Bound states of a waveguide link with two leads

· · A · · ·
· · B · C ·
· D E F G →
← H · I · ·

The lettered columns are 3, 3, 3 and 2 wide, and the rows, from the top, 2, 3, 2 and 3 high. Each arrow continues its row or column to infinity. With hard walls, bound the eigenvalues λₙ of −∇² below the continuum.

Bounds are rounded outwards (lower ones down, upper ones up). Gaps and binding energies come from the printed numbers.

The leads are 2 and 3 wide, so the continuum's edge is π²/9 = 1.096623. Hersch's method gives each shared border its own number p, and adds p∫ψ² over that border to the energy on one side and −p∫ψ² on the other, which changes nothing in total. Each piece then separates into intervals with these Robin coefficients at their ends (∞ at walls), and λ₁ is at least the lowest piece's level. The table gives each interval's two coefficients and its ground state, with rounded constants and coordinates measured within the piece, and adds up the exact levels, each rounded down.

piece | x ends: ground state | y ends: ground state | level ≥
A | (∞, ∞): sin(πx/3) | (−0.6, ∞): sinh(0.395(2−y)) | 1.096 − 0.157 = 0.939
B | (∞, ∞): sin(πx/3) | (−0.5, 0.6): sinh(0.495(3−y) + 1.2) | 1.096 − 0.246 = 0.850
C | (∞, ∞): sin(πx/2) | (−1.2, ∞): sinh(1.20(3−y)) | 2.467 − 1.436 = 1.031
D | (∞, 0.4): sin(0.697x) | (−0.2, ∞): sin(0.632(2−y)) | 0.486 + 0.399 = 0.885
E | (−0.4, 0.4): exp(−0.4x) | (∞, 0.5): sin(1.01y) | −0.160 + 1.028 = 0.868
F | (−0.4, 0.7): sinh(0.375(3−x) + 0.60) | (0.5, ∞): sin(1.01(2−y)) | −0.141 + 1.028 = 0.887
G | (−0.7, 1.26): sinh(0.672(2−x) + 0.59) | (∞, 1.2): sin(1.18y) | −0.451 + 1.396 = 0.945
H | (0.45, ∞): sin(0.712(3−x)) | (∞, 0.2): sin(0.627y) | 0.506 + 0.392 = 0.898
I | (∞, ∞): sin(πx/3) | (∞, −0.5): sinh(0.429y) | 1.096 − 0.185 = 0.911

The lead at H, with p = −0.45, has π²/9 − 0.45² ≥ 0.894 and the lead at G, with p = −1.26, has π²/4 − 1.26² ≥ 0.879. So λ₁ ≥ 0.850.

Cutting off a lead 1.5 widths down with a Robin wall of coefficient κ leaves a tail that costs at least its threshold minus κ². So λₙ is at least the smaller of that and the cut region's n-th level, which finite elements bound by Lehmann–Goerisch. The same functions, with tails that decay at the rate κ, give upper bounds. Binding is the edge minus the upper bound.

n | widest lead's κ | lower | upper | binding/edge | gap/binding
1 | 0.2415 | 1.03820 | 1.03825 | 5.32% | 0.086%

Neumann cuts at the arrows' tails (Robin ones in narrower leads) leave level 2 at or above 1.188, so exactly one level lies below the edge. The maps give the trial probabilities in percent (uncertified).

n = 1, with 36% in the leads:
 · <1  ·  ·
 ·  1  · <1
12  2 <1 <1
49  · <1  ·